Gap at charge neutrality of a Dirac cone in a rectangular superlattice with plane group p2mg

In the infinite plane, H = σ·p + U + mσz with p = −i∇ and

U = 0
m = 0.2 + 0.3 C₁ + 0.6 C₂
C₁ = cos y
C₂ = sin x sin y

The coordinates are the phases of the reciprocal basis vectors b₁ and b₂, the second anticlockwise of the first, and energies are in units of ħ|b₁| times the cone's velocity. Reciprocal vectors G = (h, j) have integer entries, and |G|² = h² + 1.5j². Number the bands in order as …, −1, 1, …, continuing from the bare cones. Bound Δ = min E₁(k) − max E₋₁(k).

Bounds, including those on ‖W‖ and |k| below, are rounded outwards (lower ones down, upper ones up). Percentages and bounds on Δ come from the printed numbers.

Subdivision bounds the two entries of W = U + mσz: −0.48 ≤ 0.2 + 0.3 C₁ + 0.6 C₂ ≤ 0.88 and −0.88 ≤ −0.2 − 0.3 C₁ − 0.6 C₂ ≤ 0.48. So ‖W‖ ≤ 0.88.

H has no lowest level, so a truncated matrix A gives no bound by itself. In the window |E| < 0.75, and for |k| ≤ 0.791, an omitted wave keeps a margin d = |G| − 0.791 − 0.88 − 0.75. If every d is positive, the omitted block of H − E has an inverse between ±1/d, even while W is being switched on. So by the Schur complement, with N states kept, bands −1 and 1 lie between levels N/2 and N/2 + 1 of A − R and the same levels of A + R, where R = Σ W|p⟩⟨p|W/d over the omitted states. A bound counts only if it falls inside the window. Where a coarse search puts the edges:

states | least d | E₋₁ at Γ, in A | certified | E₁ at Γ, in A | certified
18 | (√4 − 0.791) − 1.63 ≈ −0.42 | −0.1754 | no bound | 0.1754 | no bound
42 | (√9 − 0.791) − 1.63 ≈ 0.58 | −0.1763 | [−0.1774, −0.1751] | 0.1763 | [0.1751, 0.1774]
102 | (√22 − 0.791) − 1.63 ≈ 2.27 | −0.17640 | [−0.17641, −0.17640] | 0.17640 | [0.17640, 0.17641]

In A, E₋₁ is too high with 18 or 42 states, and E₁ is too low with 18 or 42 states. The lattice's symmetries, with the spin turned to match and time reversed for each reflection, leave 1/4 of the zone, a quadrilateral with corners Γ = (0, 0), X = (1/2, 0), Y = (0, 1/2) and S = (1/2, 1/2).

k | bare cones | E₋₁ | E₁
Γ | 0, 0 | [−0.177, −0.176] | [0.176, 0.177]
X | −0.50, 0.50 | [−0.516, −0.515] | [0.515, 0.516]
Y | −0.61, 0.61 | [−0.478, −0.477] | [0.477, 0.478]
S | −0.79, 0.79 | [−0.646, −0.645] | [0.645, 0.646]

A is affine in k. On a triangle, the top Ritz value of A + R in the centre's states up to band −1 is convex, and so greatest at a corner. Six triangles give E₋₁ ≤ −0.114:

corners | top Ritz value there
Γ, (0, 1/4), (1/4, 1/4) | −0.114, −0.300, −0.372
Γ, (1/4, 0), (1/4, 1/4) | −0.120, −0.274, −0.365
(0, 1/4), Y, (1/4, 1/4) | −0.312, −0.463, −0.358
(1/4, 0), X, (1/4, 1/4) | −0.288, −0.493, −0.348
(1/4, 1/4), Y, S | −0.387, −0.422, −0.602
(1/4, 1/4), X, S | −0.387, −0.432, −0.598

For E₁, add to A − R a large multiple of the projector on the centre's states up to band −1. By its rank, the least eigenvalue is still at most the level that bounds E₁. That is concave, and so least at a corner. Six triangles give E₁ ≥ 0.113:

corners | least eigenvalue there
Γ, (0, 1/4), (1/4, 1/4) | 0.113, 0.300, 0.371
Γ, (1/4, 0), (1/4, 1/4) | 0.120, 0.273, 0.365
(0, 1/4), Y, (1/4, 1/4) | 0.312, 0.463, 0.358
(1/4, 0), X, (1/4, 1/4) | 0.288, 0.493, 0.347
(1/4, 1/4), Y, S | 0.387, 0.421, 0.602
(1/4, 1/4), X, S | 0.387, 0.431, 0.597

Conversely, E₋₁ ≥ −0.17641 at Γ and E₁ ≤ 0.17641 there too, so Δ ≤ 0.35282. The slack is the distance to that, as a share of its size. Now bisect the worst cell repeatedly, each half keeping its parent's bound if that is better.

triangles | max E₋₁ ≤ | min E₁ ≥ | Δ ≥ | slack | time
6 + 6 | −0.114 | 0.113 | 0.227 | 36% | 0.2 s
24 + 24 | −0.17616 | 0.17616 | 0.35232 | 0.14% | 1.0 s

So 0.35232 ≤ Δ ≤ 0.35282. Discarding the cells whose bounds rule them out puts the maximum within 0.02 of Γ and the minimum within 0.02 of Γ, up to symmetry.